Weighted clusters for the spin-1/2 ring-exchange model on the diamond-decorated face-centred cubic lattice, J = (1, 1), K = 0.2

Spins 1/2 sit on the infinite face-centred cubic lattice with every bond replaced by a bonded pair of sites, each joined to both its ends. Its 3D cell has 13 sites (A, B1 to B12), and B1(0,−1,0) is B1 shifted by (0,−1,0) cells. Each cell's 30 bonds form two symmetry classes:
class 1, J₁ = 1: A–B1, A–B1(0,−1,0), A–B2, A–B2(0,1,1), A–B3, A–B3(1,0,1), A–B4, A–B4(1,−1,0), A–B5, A–B5(0,0,−1), A–B6, A–B6(1,−1,0), A–B7, A–B7(−1,0,0), A–B8, A–B8(0,1,1), A–B9, A–B9(−1,0,0), A–B10, A–B10(0,0,−1), A–B11, A–B11(1,0,1), A–B12, A–B12(0,−1,0) (making a connected net)
class 2, J₂ = 1: B1–B12, B2–B8, B3–B11, B4–B6, B5–B10, B7–B9 (making dimers)
H = Σ J Sᵢ·Sⱼ + K Σ R counts each bond once, with K = 0.2 and ħ = 1. Each cell has a term R on the rings A–B1–A(0,1,0)–B12, A–B2(0,1,1)–A(0,1,1)–B8(0,1,1), A–B3(1,0,1)–A(1,0,1)–B11(1,0,1), A–B4(1,−1,0)–A(1,−1,0)–B6(1,−1,0), A–B5–A(0,0,1)–B10 and A–B7–A(1,0,0)–B9. It is the cyclic permutation of the four spins plus its inverse. Bound the ground-state energy per site, e.

Bounds are rounded outwards (lower ones down, upper ones up). Gaps and percentages come from the printed numbers.

Let c₁, c₂ be the means of ⟨S·S⟩ over each class and r that of ⟨R⟩ over the rings. Then e = (24/13)c₁ + (6/13)c₂ + (6/65)r. One bond has S·S = −3/4, 1/4 at total spin 0, 1, with levels −0.75, 0.25. R lies between −2 and 2. Term by term, e ≥ −(30/13) × 0.75 − (6/13) × 0.4 > −1.9154.

Any state bounds e from above. These repeat a unit along the given cell vectors, perhaps with commuting or disjoint gates on top, so that interval arithmetic can evaluate them on the infinite lattice.
optimized unit | repeated by | e ≤
13 unentangled spins | (1,0,0) (0,1,0) (0,0,1) | −0.3461
one 16-site and five 2-site clusters | (1,0,0) (1,−1,1) (0,1,1) | −0.4115
one 16-site and five 2-site clusters joined by two 4-site gates | (1,0,0) (1,−1,1) (0,1,1) | −0.4115

For Anderson's cluster bound, spread one cell's total couplings, 24 for c₁, 6 for c₂ and 1.2 for r, over the matching terms in a cluster, to make an operator W. Averaged over its symmetry copies, ⟨W⟩ = 13e in the ground state, so e ≥ λ/13 for its lowest eigenvalue λ. The weights can be tuned, and other terms added with weights that cancel over equivalent places, since neither changes that average. These are six of 43 clusters tried with tuned weights, each the best trade-off of bound and simplicity in its size range, except IV, picked as a weaker contrast:
I, a triangle with three of its 23 neighbours: A, B1, B12, A(0,1,0), B1(0,−1,0), B12(0,−1,0)
II, a triangle with five of its 23 neighbours: A, B1, B12, A(0,1,0), B3, B11, B3(1,0,1), B11(1,0,1)
III, a triangle with seven of its 23 neighbours and one further site: A, B1, B12, A(0,1,0), B1(0,−1,0), B12(0,−1,0), A(0,−1,0), B3, B11, B3(1,0,1), B11(1,0,1)
IV, a class-2 bond with its two neighbours and eight further sites: B1, B12, A, A(0,1,0), B3, B11, B3(0,1,0), B11(0,1,0), B3(1,0,1), B11(1,0,1), B3(1,1,1), B11(1,1,1)
V, a triangle with seven of its 23 neighbours and three further sites: A, B1, B12, A(0,1,0), B1(0,−1,0), B12(0,−1,0), A(0,−1,0), B3, B11, B3(1,0,1), B11(1,0,1), A(1,0,1), A(−1,0,−1)
VI, a triangle with seven of its 23 neighbours and five further sites: A, B1, B12, A(0,1,0), B1(0,−1,0), B12(0,−1,0), A(0,−1,0), B3, B11, B3(1,0,1), B11(1,0,1), A(1,0,1), A(−1,0,−1), B1(0,1,0), B12(0,1,0)

The table has certified lower bounds on e, with the number of free weights in brackets. The gap is from a row's best bound to the best trial state's energy, relative to 0.4346, that state's depth below the infinite-temperature energy 3/130.
cluster | sites | bonds by class | equal weights | tuned weights | added pair terms | added four-site terms | gap | seconds
I | 6 | 6+2 | −0.6135 | −0.5715 (3) | none free | −0.5715 (6) | 37% | 0.1
II | 8 | 8+3 | −0.6154 | −0.5361 (3) | none free | −0.5343 (6) | 28% | 0.3
III | 11 | 12+4 | −0.5818 | −0.5025 (3) | −0.5025 (5) | −0.5018 (34) | 21% | 0.7
IV | 12 | 12+5 | −0.6037 | −0.5308 (2) | none free | −0.5308 (5) | 27% | 0.7
V | 13 | 16+4 | −0.5501 | −0.4897 (1) | none free | none free | 18% | 0.6
VI | 15 | 18+5 | −0.5658 | −0.4897 (11) | −0.4896 (27) | not run | 18% | 20
On VI, tuned weights close 49% of the gap from −0.5658 and added pair terms 0.065%. The 11 sites of III beat the 12 of IV by 0.029.

Number the sites of V from 1 to 13. Each row's terms share its weight evenly.
for | terms | equal weight | mean in a ground state of that W | tuned weight
c₁ | 1–2, 1–3, 1–5, 1–6, 1–8, 1–9, 1–10, 1–11 | 12 | −0.287 | 18.5
c₁ | 2–4, 3–4, 5–7, 6–7, 8–13, 9–13, 10–12, 11–12 | 12 | −0.463 | 5.5
c₂ | 2–3, 5–6, 8–9, 10–11 | 6 | 0.250 | 6
r | 1–2–4–3, 1–10–12–11, 7–5–1–6, 13–8–1–9 | 1.2 | 0.286 | 1.2
Equal weights let c₁ be −0.463 on 2–4 but −0.287 on the equivalent 1–2. Tuning gives these two terms the weights 0.69 and 2.3, and both means become −0.179 in a mixture of the tuned W's lowest states. For total Sᶻ = 1/2, 3/2, 5/2, 7/2, 9/2, W's lowest levels are −6.3649, −6.3649, −6.1890, −5.2474, −4.3045, and no other sector goes below the least of them. With these rounded weights, interval Cholesky factorization proves W ≥ −6.3649, so e ≥ −0.4897.

The best lower bound is the table's entry for VI with added pair terms, whose certificate isn't printed. So −0.4896 ≤ e ≤ −0.4115, which is 0.0654 to 0.1435 below the unentangled state's −0.3461.
uncertified mean | optimum of cluster VI | best trial state | difference × coefficient in e
c₁ | −0.1786 | −0.0417 | 0.2527
c₂ | −0.2500 | −0.6667 | −0.1923
r | −0.4816 | −0.2917 | 0.0175
The last column adds up to 0.0779, which differs from cluster VI's gap of 0.0781 owing to rounding.

Retuning cluster V, without added terms, at other values of K gives these bounds, beside its uncertified means:
K | e ≥ | c₁ | c₂ | r
−0.4 | −0.5178 | −0.19 | −0.19 | 0.41
−0.2 | −0.4839 | −0.18 | −0.25 | 0.32
0 | −0.4616 | −0.20 | −0.20 | 0.02
0.4 | −0.5770 | 0.00 | −0.75 | −1.25
0.6 | −0.6924 | 0.00 | −0.75 | −1.25
1 | −0.9231 | 0.00 | −0.75 | −1.25
Used as a trial state at another K, the original ground state has energy e + ((6/13)r)(K − 0.2), which can't be below that row's bound. Since e ≤ −0.4115, K = 1 gives r ≥ (−0.9231 + 0.4115)/(24/65) ≥ −1.386 and K = −0.4 gives r ≤ (−0.5178 + 0.4115)/(−18/65) ≤ 0.384.